Proving Temple's hypothesis for ¹A₁, ³A₁ and ³E in BH₃⁶⁺ (tall pyramid, R = 1.25 bohr)

Two electrons move in the continuum around fixed nuclei: H(1), H(2) and H(3) form an equilateral triangle of side R, and B is 3R/2 from each of them, where R = 1.25. In atomic units Ĥ = h₁ + h₂ + 1/r₁₂, with h = −∇²/2 − 5/r_B − 1/r_H(1) − 1/r_H(2) − 1/r_H(3). Energies omit the nuclear repulsion, 3·1/1.25 + 3·5/1.875 = 10.4. The point group is C3v, with B at (0, 0, 0.65), H(1) at (0.72, 0, −1.08), H(2) at (−0.36, 0.63, −1.08) and H(3) at (−0.36, −0.63, −1.08). In each of the sectors ¹A₁ (totally symmetric), ³A₁ and ³E (transforming like x), the levels are E₀ ≤ E₁ ≤ …, with each multiplet counted once. How much repulsion must a bound on E₁ keep for Temple's inequality to bound E₀?

Bounds are rounded outwards (lower ones and ρ down, upper ones up). Gaps and widths come from the printed numbers, and the gaps are rounded up.

For a normalized ψ of K symmetrized correlated Gaussians, λ = ⟨Ĥ⟩ is an upper bound and r = (Ĥ − λ)ψ is the residual. If λ < ρ ≤ E₁, then (Ĥ − E₀)(Ĥ − ρ) ≥ 0, which gives Temple's E₀ ≥ λ − ‖r‖²/(ρ − λ). Even with half its kinetic energy, h is certified to stay above −30. So with T the electrons' kinetic energy and any s > 0, Ĥ + c ≥ (T + s)/2 for c = 60 + s/2. Dividing the product by Ĥ + c discounts the residual's short wavelengths, and gives the weighted bound E₀ ≥ λ − μ(ρ + c)/(ρ − λ) for a certified μ ≥ 2⟨r|(T + s)⁻¹|r⟩. Both norms are rounded up far enough to cover the rounding of λ.

The states of h below −1.85 are counted by the eigenvalues above 1 of its Birman–Schwinger kernel. Expanding that in 1540 Sturmians, with a bound on the rest, shows that eigenvalue number 23 is at most 0.98, so there are only 22: 8×a₁ + 7×e. Gaussian orbitals |i⟩ approximate those, and 5×a₁ + 4×e more, marked °, allow for correlation. Bounds on their residuals prove h ≥ Σ eᵢ|i⟩⟨i| − 1.85(1 − P), where P projects on all 35. These are the main ones used below, with their radius about the centre of charge, their mean inverse distance from each kind of centre (which shows where they sit) and their e:

orbital | √⟨r²⟩ | ⟨1/r_B⟩ | ⟨1/r_H(1)⟩ | e
1a₁ | 0.731 | 5.00 | 0.53 | −14.118
2a₁ | 1.04 | 1.00 | 0.94 | −5.549
1e | 1.18 | 1.23 | 0.57 | −4.717
3a₁ | 1.55 | 1.30 | 0.42 | −4.356
4a₁ | 1.4 | 0.93 | 0.94 | −4.034
2e | 1.6 | 0.68 | 0.86 | −3.454
5a₁ | 2.1 | 0.60 | 0.55 | −2.809
3e | 1.9 | 0.62 | 0.52 | −2.756
6a₁ | 2.4 | 0.56 | 0.61 | −2.280
7a₁ | 2.8 | 0.62 | 0.31 | −2.248
5e | 2.2 | 0.56 | 0.57 | −2.162
6e | 2.5 | 0.47 | 0.49 | −1.982
7e | 3.0 | 0.42 | 0.44 | −1.896
11a₁° | 1.6 | 1.69 | 0.64 | −0.393
12a₁° | 1.5 | 2.23 | 0.75 | −0.084
11e° | 1.4 | 2.28 | 0.54 | 0.077
13a₁° | 0.89 | 6.39 | 0.58 | 5.547

Without repulsion a configuration has its bare energy, the sum of its e. A state with an electron outside P is only known to lie above −14.118 − 1.85 = −15.968, a ceiling on every bound from these orbitals. Bazley's projection restores part of the repulsion: by Cauchy–Schwarz, 1/r₁₂ is at least the operator that is (Q r₁₂ Q)⁻¹ on a set Q of configurations and 0 elsewhere, so that replacement lowers every level. A bound is set either by an eigenvalue of the matrix inside Q or by something left outside. Q starts from the lowest two configurations. Each later step adds the lowest one outside if that holds the bound down, and otherwise the one that gains most at that step. The first few give a certificate: with their bare energies D on a diagonal and a rounded matrix M ≥ Q r₁₂ Q, completing squares in D + M⁻¹ − x leaves as many negative ones as there are eigenvalues below x. That is done with the exact M⁻¹ and shown rounded, without terms under 0.0005, and rounding M and x can leave it a little below the table's row for the same configurations. The conclusions use each table's last row, and not these short certificates. Each table also shows how far below λ the two bounds on E₀ fall with that ρ, rounded up.

¹A₁ has 13·14/2 (a₁⊗a₁) + 11·12/2 (e⊗e) = 157 configurations. With K = 128 (73 s), λ = −25.2374680, ‖r‖² = 2.50, s = 20, c = 70 and μ = 1.61×10⁻⁶.

added to Q | its bare energy | ρ set by | ρ | ρ − λ | Temple gap | weighted gap
nothing |  | 1a₁ 2a₁ | −19.667 | 5.5704680 | 0.449 | 0.0000146
(1a₁)² | −14.118 − 14.118 = −28.236 | 1a₁ 2a₁ | −19.667 | 5.5704680 | 0.449 | 0.0000146
1a₁ 2a₁ | −14.118 − 5.549 = −19.667 | Q's matrix | −18.912 | 6.3254680 | 0.396 | 0.0000131
1a₁ 4a₁ | −14.118 − 4.034 = −18.152 | Q's matrix | −18.869 | 6.3684680 | 0.393 | 0.0000130
1a₁ 5a₁ | −14.118 − 2.809 = −16.927 | Q's matrix | −18.862 | 6.3754680 | 0.393 | 0.0000130
1a₁ 13a₁° | −14.118 + 5.547 = −8.571 | Q's matrix | −18.854 | 6.3834680 | 0.392 | 0.0000129
1a₁ 6a₁ | −14.118 − 2.280 = −16.398 | Q's matrix | −18.849 | 6.3884680 | 0.392 | 0.0000129
all 157 |  | Q's matrix | −18.806 | 6.4314680 | 0.389 | 0.0000129

Dropping the repulsion already gives ρ > λ. For the first three, with x = −18.87:

rows of M | rows of M⁻¹, to four decimals | diagonal of D + M⁻¹ − x
0.438  −0.072  −0.058 | 2.3275  0.1679  0.1269 | −7.0385
−0.072  1.340  −0.452 | 0.1679  0.8337  0.2326 | 0.0367
−0.058  −0.452  1.662 | 0.1269  0.2326  0.6694 | 1.3874

The quadratic form is about −7.039(v₁ − 0.024v₂ − 0.018v₃)² + 1.390(v₃ + 0.170v₂)² + 0.0008v₂². Outside Q nothing is below 1a₁ 3a₁ at −18.474, so E₁ ≥ −18.87, against the table's −18.869.

³A₁ has 13·12/2 (a₁⊗a₁) + 11·10/2 (e⊗e) = 133 configurations. With K = 128 (73 s), λ = −18.834918, ‖r‖² = 3.49, s = 20, c = 70 and μ = 1.51×10⁻⁵.

added to Q | its bare energy | ρ set by | ρ | ρ − λ | Temple gap | weighted gap
nothing |  | 1a₁ 3a₁ | −18.474 | 0.360918 | 9.67 | 0.002156
1a₁ 2a₁ | −14.118 − 5.549 = −19.667 | 1a₁ 3a₁ | −18.474 | 0.360918 | 9.67 | 0.002156
1a₁ 3a₁ | −14.118 − 4.356 = −18.474 | 1a₁ 4a₁ | −18.152 | 0.682918 | 5.12 | 0.001147
1a₁ 4a₁ | −14.118 − 4.034 = −18.152 | Q's matrix | −17.601 | 1.233918 | 2.83 | 0.000642
1a₁ 7a₁ | −14.118 − 2.248 = −16.366 | Q's matrix | −17.578 | 1.256918 | 2.78 | 0.000630
1a₁ 11a₁° | −14.118 − 0.393 = −14.511 | Q's matrix | −17.562 | 1.272918 | 2.75 | 0.000623
1a₁ 12a₁° | −14.118 − 0.084 = −14.202 | Q's matrix | −17.549 | 1.285918 | 2.72 | 0.000616
all 133 |  | Q's matrix | −17.513 | 1.321918 | 2.65 | 0.000600

Dropping the repulsion already gives ρ > λ. For the first three, with x = −17.602:

rows of M | rows of M⁻¹, to four decimals | diagonal of D + M⁻¹ − x
1.365  −0.075  −0.428 | 0.8001  0.0601  0.2046 | −1.2649
−0.075  1.135  −0.040 | 0.0601  0.8863  0.0363 | 0.0143
−0.428  −0.040  1.685 | 0.2046  0.0363  0.6463 | 0.0963

The quadratic form is about −1.265(v₁ − 0.047v₂ − 0.162v₃)² + 0.129(v₃ + 0.356v₂)² + 0.0008v₂². Outside Q nothing is below 1a₁ 5a₁ at −16.927, so E₁ ≥ −17.602, against the table's −17.601.

³E has 13·11 (a₁⊗e) + 11·10/2 (e⊗e) = 198 configurations. With K = 128 (73 s), λ = −17.79414, ‖r‖² = 3.01, s = 20, c = 70 and μ = 5.67×10⁻⁵.

added to Q | its bare energy | ρ set by | ρ | ρ − λ | Temple gap | weighted gap
nothing |  | 1a₁ 2e | −17.572 | 0.22214 | 13.6 | 0.01339
1a₁ 1e | −14.118 − 4.717 = −18.835 | 1a₁ 2e | −17.572 | 0.22214 | 13.6 | 0.01339
1a₁ 2e | −14.118 − 3.454 = −17.572 | Q's matrix | −16.994 | 0.80014 | 3.77 | 0.00376
1a₁ 11e° | −14.118 + 0.077 = −14.041 | Q's matrix | −16.983 | 0.81114 | 3.72 | 0.00371
1a₁ 7e | −14.118 − 1.896 = −16.014 | Q's matrix | −16.964 | 0.83014 | 3.63 | 0.00363
1a₁ 5e | −14.118 − 2.162 = −16.280 | Q's matrix | −16.950 | 0.84414 | 3.57 | 0.00357
1a₁ 6e | −14.118 − 1.982 = −16.100 | Q's matrix | −16.947 | 0.84714 | 3.56 | 0.00356
all 198 |  | Q's matrix | −16.931 | 0.86314 | 3.49 | 0.00349

Dropping the repulsion already gives ρ > λ. For the first three, with x = −16.984:

rows of M | rows of M⁻¹, to four decimals | diagonal of D + M⁻¹ − x
1.097  −0.269  −0.084 | 0.9555  0.1479  0.1000 | −0.8955
−0.269  1.862  −0.183 | 0.1479  0.5691  0.1086 | −0.0189
−0.084  −0.183  1.073 | 0.1000  0.1086  0.9583 | 3.9013

The quadratic form is about 3.901(v₃ + 0.026v₁ + 0.028v₂)² − 0.898(v₁ − 0.162v₂)² + 0.0015v₂². Outside Q nothing is below 1a₁ 3e at −16.874, so E₁ ≥ −16.984, against the table's −16.983.

Below, E₀ is enclosed by λ and the smallest gap. Separate Ritz calculations bound E₁ from above. The width of E₀'s enclosure is given relative to the ionization energy (the ion's ground energy, from a separate trial function, less this level's upper bound: −14.102 + 25.237 = 11.135 for ¹A₁, −14.102 + 18.834 = 4.732 for ³A₁, −14.102 + 17.794 = 3.692 for ³E).

sector | leading configurations of E₀ → E₁ (uncertified) | E₀ | width | E₁ | E₁ − E₀
¹A₁ | (1a₁)² (98%) → 1a₁ 2a₁ (93%) | [−25.2374809, −25.2374680] | 0.00012% | [−18.806, −18.771] | [6.431, 6.467]
³A₁ | 1a₁ 2a₁ (96%) → 1a₁ 3a₁ (78%) | [−18.835518, −18.834918] | 0.013% | [−17.513, −17.478] | [1.321, 1.358]
³E | 1a₁ 1e (94%) → 1a₁ 2e (93%) | [−17.79763, −17.79414] | 0.095% | [−16.931, −16.893] | [0.863, 0.905]

The second Ritz value of ψ's Gaussians, −18.601 in ¹A₁ and −17.449 in ³A₁, is above E₁ and would be a false ρ. The lowest triplet is ³A₁, as the same methods give ³E ≥ −17.79763 and at least −15.968 in every other sector.